Nine spin-polarized electrons on Haldane's sphere at 2l = 15 with V₁ repulsion

N = 9 spin-polarized electrons share the 16 orbitals of one Landau level on a sphere, a finite shell with l = 15/2. That is one flux quantum below the value 2l = (5/3) N + 1 of Jain's ν = 3/5 state. With n_m the number of pairs of angular momentum 2l − m (m odd), and Haldane's pseudopotentials V_m as coefficients,
H = n₁.
Bound the ground-state energy E.

Bounds are rounded outwards (lower ones down, upper ones up), and the certificate's constant down. Gaps come from the printed numbers.

The 8 numbers n_m ≥ 0 sum to 36. Spread evenly over the pair states they give 8.70, the mean energy of all 11,440 states. The occupations 0111110000011110 of the L_z orbitals give E ≤ 6.47. An unrestricted determinant (70 ms) gives E ≤ 6.08. The best vector in 468 occupation states (30 ms) gives E ≤ 5.05. Gaps to the best upper bound are given as shares of the 3.65 gained below that mean.

Minimizing ⟨H⟩ over mean n_m, under conditions that every state obeys, bounds E from below. The rank-k density multipole has the square G_k = 9 + 2 Σ R_k(m) n_m ≥ 0, where the 6j symbol in R_k(m) = 16(−1)^m{15/2 15/2 15−m; 15/2 15/2 k} makes it a polynomial in x = (15 − m)(16 − m)/127.5 − 1: R₁ = x, R₂ = (255 x² + 2 x − 85)/168. The seven holes form h_m = n_m − (1/8) w_m ≥ 0 pairs in a channel of w_m states, so n₁ ≥ 29/8, n₃ ≥ 25/8, n₅ ≥ 21/8 and so on.
The G_k with k ≤ 2 leave the bound at the trivial 0.
With G₁, …, G₃ alone, the minimum 2.08 has n₁ ≈ 2.086, n₃ ≈ 19.41, n₉ ≈ 11.79 and n₁₁ ≈ 2.71, where R₃ ≈ −0.282, −0.334, 0.268, −0.221 and G₁ = G₂ = G₃ = 0. Dually, with rounded multipliers, every V_m ≥ 0.3620 + 0.9749 R₁ + 0.9973 R₂ + 0.4604 R₃, and Σ R_k n_m ≥ −4.5, so E ≥ 36·0.3620 − 4.5·2.4326 ≥ 2.08.
With G₁, …, G₈ alone, the minimum 2.59 has n₁ ≈ 2.59, n₃ ≈ 17.24, n₅ ≈ 2.59, n₇ ≈ 1.11, n₉ ≈ 7.66 and n₁₁ ≈ 4.81, where R₈ ≈ −0.075, −0.372, 0.304, −0.324, 0.317, −0.156 and G₁ = G₂ = G₃ = G₇ = G₈ = 0. Dually, again with rounded multipliers, every V_m ≥ 0.4125 + 1.0124 R₁ + 0.8989 R₂ + 0.5445 R₃ + 0.1847 R₇ + 0.0840 R₈, so E ≥ 36·0.4125 − 4.5·2.7245 ≥ 2.58.
With G₁, …, G₁₀ alone, the minimum 3.04 has n₁ ≈ 3.04, n₃ ≈ 15.56, n₅ ≈ 3.80, n₇ ≈ 3.05, n₉ ≈ 6.06, n₁₁ ≈ 2.27, n₁₃ ≈ 1.99 and n₁₅ ≈ 0.224, where R₁₀ ≈ −0.008, −0.157, −0.330, 0.304, −0.288, 0.338, −0.479, 1.000 and G₁ = G₂ = G₃ = G₇ = G₈ = G₉ = G₁₀ = 0.
Each row gives the bound, and the multipole that its minimum violates most, both from unrounded n_m.
conditions | E ≥ | gap | worst multipole | time
G_k, k ≤ 2 | 0.00 | 138% | G₉ = −19 | <1 ms
G_k, k ≤ 3 | 2.08 | 81% | G₇ = −5.9 | <1 ms
G_k, k ≤ 4 | 2.08 | 81% | G₇ = −5.9 | <1 ms
G_k, k ≤ 5 | 2.08 | 81% | G₇ = −5.9 | <1 ms
G_k, k ≤ 6 | 2.08 | 81% | G₇ = −5.9 | <1 ms
G_k, k ≤ 8 | 2.59 | 67% | G₉ = −3.0 | <1 ms
G_k, k ≤ 10 | 3.04 | 55% | all ≥ 0 | 2 ms
all G_k, holes | 3.62 | 39% | all ≥ 0 | 3 ms

A rounded certificate for the full linear program subtracts
h₁
from H, leaving the constant 3.6250 and pair energies ≥ 0.0000. So E ≥ 0 + 3.6250 ≥ 3.62. The best trial state's excess of 1.43 over that sits, by unrounded values, in h₁ (100%).

For cubic O, O†O + OO† has no three-body part, so it constrains the n_m too. Its positivity for O = a†a†a† (T1: 18 blocks up to 3×3, 40 ms) gives 3.72 (gap 36%). Adding O = a†a†a (T2: 22 blocks up to 8×8, 0.1 s) gives 4.53 (gap 14%). In all, 4.53 ≤ E ≤ 5.05, with the lower bound from the run with T2, whose own certificate isn't printed.

The mean n_m at each optimum, and the structure factor from all the unrounded n_m (uncertified):
m | x | spread evenly | linear program | + T1, T2 | best trial
1 | 0.65 | 8.70 | 3.63 | 4.54 | 5.05
3 | 0.22 | 7.50 | 15.45 | 11.90 | 11.14
5 | −0.14 | 6.30 | 3.72 | 6.09 | 6.05
7 | −0.44 | 5.10 | 2.83 | 3.78 | 4.40
9 | −0.67 | 3.90 | 6.11 | 4.46 | 4.45
11 | −0.84 | 2.70 | 2.35 | 3.50 | 3.26
13 | −0.95 | 1.50 | 1.78 | 1.52 | 1.42
15 | −1.00 | 0.30 | 0.13 | 0.23 | 0.23
G_k/9 for k = 1, …, 12, linear program: 0.14, 0, 0, 0.95, 2.01, 1.08, 0, 0, 0, 0, 0.83, 0.71.
+ T1, T2: 0.00, 0.12, 0.26, 1.00, 1.44, 0.71, 0.42, 0.25, 0.17, 0.25, 0.44, 0.60.
Best trial: 0.04, 0.13, 0.38, 0.89, 1.28, 0.72, 0.43, 0.27, 0.23, 0.32, 0.45, 0.55.

With the same H and other fluxes:
2l | E ≥ | E ≤
13 | 7.14 | 7.15
14 | 5.47 | 6.01
15 | 4.53 | 5.05
16 | 3.66 | 3.83
The cusp E(14) + E(16) − 2E(15) lies between −0.97 and 0.78, which leaves its sign open.